20 + 3 unequal charges on the sphere S² with the Coulomb repulsion 1/r

23 classical particles lie on the unit sphere in ℝ³: 20 of kind A with charge q = 1 and 3 of kind B with charge q = 2. A pair at chord distance r has the energy qq′ times 1/r. Enclose the lowest total energy E₀.

Bounds are rounded outwards (lower ones down, upper ones up). Unless stated otherwise, gaps come from the printed bounds.

With t = x·y = 1 − r²/2, two unit charges have f(t) = 1/(2 − 2t)^(1/2). The zonal polynomials of S² are P₁ = t, P₂ = (3t² − 1)/2, P₃ = (5t³ − 3t)/2, P₄ = (35t⁴ − 30t² + 3)/8, … By the addition theorem, Σ_ij z_i z_j P_k(t_ij) ≥ 0 for any weights z.

First take z = q. Then any h = Σ c_k P_k ≤ f with c₁, c₂, … ≥ 0 gives E₀ ≥ [676c₀ − 32h(1)]/2, as Σq = 26 and Σq² = 32. That is the Delsarte–Yudin problem for M = 169/8 ≈ 21.125 equal particles. If their low multipoles vanished, a particle's partners would have Σ t^j = M⟨t^j⟩ − 1, with the uniform average ⟨t^j⟩, that is −1, 6.0417, −1, 3.225, −1, 2.0179, … The best h of degree m touches f at the nodes t of their Gauss or Radau rule, with weights w, and proves 16 Σ w f. The table skips some m, and uses the unrounded t and w.
m | t (w) | f(t) | lower bound
1 | −0.050 (20.13) | 0.6902 | 222.2
2 | −1 (4.99), 0.264 (15.14) | 0.5000, 0.8240 | 239.4
3 | −0.604 (9.9), 0.487 (10.22) | 0.5583, 0.9876 | 249.98
4 | −1 (2.17), −0.343 (10.06), 0.584 (7.9) | 0.5000, 0.6103, 1.096 | 254.10
5 | −0.798 (5.27), −0.096 (8.61), 0.646 (6.24) | 0.5274, 0.6754, 1.189 | 256.27
7 | −0.933 (1.99), −0.572 (5.56), 0.052 (7.13), 0.673 (5.45) | 0.5085, 0.5639, 0.7264, 1.237 | 256.96

A single h touches f at the same t for all pairs, whatever their charges. Instead give pairs of the kinds a and b their own h_ab = c_ab + Σ G_k[a, b] P_k ≤ f. If the matrices G_k are positive semidefinite, each multipole term T_k = ½ Σ_ij q_i q_j G_k[a_i, a_j] P_k(t_ij) is nonnegative, and E is a constant plus Σ_pairs qq′(f − h_ab) + Σ T_k. A certificate of degree 4, checked in interval arithmetic, is
h_AA = 0.84969 + 0.5917 P₁ + 0.3652 P₂ + 0.1979 P₃ + 0.0747 P₄
h_AB = 0.84229 + 0.5588 P₁ + 0.3225 P₂ + 0.1548 P₃ + 0.0488 P₄
h_BB = 0.83273 + 0.5278 P₁ + 0.2848 P₂ + 0.1217 P₃ + 0.0319 P₄
The G_k pass an exact positivity test, with determinants 4.2×10⁻⁵, 2.7×10⁻⁶, 0.00012, 1.5×10⁻⁶. The constant is qq′c_ab for each pair, less ½q² Σ_k G_k[a, a] for each particle:
E₀ ≥ 190 × 0.84969 + 120 × 0.84229 + 12 × 0.83273 − 10 × 1.2295 − 6 × 0.9662 = 254.41646.

Semidefinite programs give the best certificates. The middle columns are the dual optimum's nearest shell with at least 0.05 partners, as t (partners), and are uncertified.
degree | A around A | A around B | B around B | lower bound | seconds
1 | −0.031 (19) | −0.072 (20) | −0.116 (2) | 222.2 | 0.08
2 | 0.289 (14.52) | 0.231 (14.19) | 0.168 (2) | 239.5 | 0.1
4 | 0.62 (7.53) | 0.532 (7.46) | 0.433 (1.26) | 254.43 | 0.2
6 | 0.72 (4.8) | 0.594 (6.81) | 0.445 (0.42) | 257.563 | 0.3
8 | 0.725 (4.47) | 0.626 (6.34) | −0.12 (0.97) | 257.845 | 0.4
13 | 0.728 (4.39) | 0.624 (6.4) | −0.074 (0.99) | 257.862 | 0.8
22 | 0.728 (4.39) | 0.624 (6.38) | −0.084 (1) | 257.863 | 1.4

The best of 800 numerical descents (point group Cs) has its nearest pairs in these ranges (up to four in a row).
pairs | t (partners) | energy of all such pairs
A around A | 0.77 to 0.66 (4.2), 0.59 (0.2), 0.52 (0.2), 0.43 to −0.09 (5.9) | 156.7330
A around B | 0.65 to 0.59 (5.67), 0.13 (0.67), 0.06 to −0.08 (5.33), −0.31 (0.67) | 91.9060
B around B | 0.53 (0.67), −0.14 (1.33) | 9.4051
So 257.863 ≤ E₀ ≤ 258.045. Relative to the correlation energy (the 63.96 saved over random positions), the gap is 1.7% with a single h of degree 7, and with matrices 56% at degree 1, 29% at 2, 5.7% at 4, 0.75% at 6, 0.31% at 8, 0.29% at 13 and 0.28% at 22.

From unrounded values, the last gap comes from f − h on AA pairs (44%), T₈ (13%), T₇ (9%), T₁₀ (5%) and other terms, each no larger (29% in all). In the degree-22 certificate, the top eigenvectors of G₁, G₂, …, times the charges, weight a B 1.83, 1.67, 1.45, 1.18, 0.83, 0.36, −0.36 times as much as an A, against the charge ratio 2.